An electron in a hexagonal nanocrystal with 18 facets

In nm, the crystal is cut out by x ≤ 2, 2x − z ≤ 6 and x + 2z ≤ 7, with their images under rotations by 60° about z. Bound the lowest eigenvalue λ of the continuum −∇² with hard walls, and the confinement energy 38.1λ/m meV for an effective mass of m = 0.13 electron masses.

Bounds are rounded outwards (lower ones down, upper ones up). Gaps, percentages and energies in meV come from the printed bounds.

facet | copies | corners | area | distance from (0, 0, 1/2) | copies×area/distance
x = 2 | 6 | (2, −2√3/3, −2), (2, 2√3/3, −2), (2, 2√3/3, 5/2), (2, −2√3/3, 5/2) | 6√3 | 2 | 18√3
2x − z = 6 | 6 | (0, 0, −6), (2, 2√3/3, −2), (2, −2√3/3, −2) | 4√15/3 | 13√5/10 | 80√3/13
x + 2z = 7 | 6 | (2, −2√3/3, 5/2), (2, 2√3/3, 5/2), (0, 0, 7/2) | 2√15/3 | 6√5/5 | 10√3/3

The volume is 24√3 + 52√3/3 + 8√3 = 148√3/3, and a ball of that volume has a lower level (Faber–Krahn), so λ ≥ 1.321. A trial state that is constant on scaled copies of the surface gives λ ≤ π²Σ(area/distance)/(3×volume) ≈ π²×47.609/(3×85.448), at most 1.834.

The section at height z has the area S = 18√3 + 6√3 z + √3 z²/2 for −6 ≤ z ≤ −2, 8√3 for −2 ≤ z ≤ 5/2 and 98√3 − 56√3 z + 8√3 z² for 5/2 ≤ z ≤ 7/2. By Faber–Krahn in the plane it costs at least V = (2.4048255…)²π/S, so the lowest level of −f″ + Vf is a lower bound. With each slab's least V, integrate −f″ + Vf = 1.5f downwards from f(7/2) = 0:

down to z | largest S | V ≥ | −f′/f
3 | 3.464 | 5.24 | 2.59
2.5 | 13.86 | 1.31 | 1.08
2 | 13.86 | 1.31 | 0.633
1.5 | 13.86 | 1.31 | 0.406
1 | 13.86 | 1.31 | 0.257
0.5 | 13.86 | 1.31 | 0.142
0 | 13.86 | 1.31 | 0.042
−0.5 | 13.86 | 1.31 | −0.053
−1 | 13.86 | 1.31 | −0.154
−1.5 | 13.86 | 1.31 | −0.272
−2 | 13.86 | 1.31 | −0.427
−2.5 | 13.86 | 1.31 | −0.669
−3 | 10.61 | 1.71 | −0.843
−3.5 | 7.794 | 2.33 | −0.752
−4 | 5.413 | 3.35 | 0.079
−4.5 | 3.464 | 5.24 | 1.48
−5 | 1.949 | 9.32 | 2.69
−5.5 | 0.8660 | 20.9 | 4.38
−6 | 0.2165 | 83.9 | 9.08

With no node, λ ≥ 1.5. Among states even under x → −x and y → −y, Liu's Crouzeix–Raviart bound (9623 faces) puts the first two levels above 1.46 and 2.05. Given the second, Lehmann–Goerisch turns each Ritz upper bound into a lower one, here with polynomials on 49 tetrahedra:

degree | functions | lower | upper | gap/upper | time
2 | 71 | 1.43 | 1.64 | 13% | 20 ms
3 | 232 | 1.5872 | 1.5941 | 0.43% | 40 ms
4 | 542 | 1.5915 | 1.5930 | 0.094% | 90 ms
6 | 1805 | 1.59253 | 1.59275 | 0.014% | 0.5 s

With 1.59253 ≤ λ ≤ 1.59275, the energy is 466.733 to 466.799 meV, of which Faber–Krahn proves 83% and the slices 94%. The lowest level that is odd under x → −x lies in [3.678, 3.691], by the same method, so it is 611.1 to 615.1 meV higher.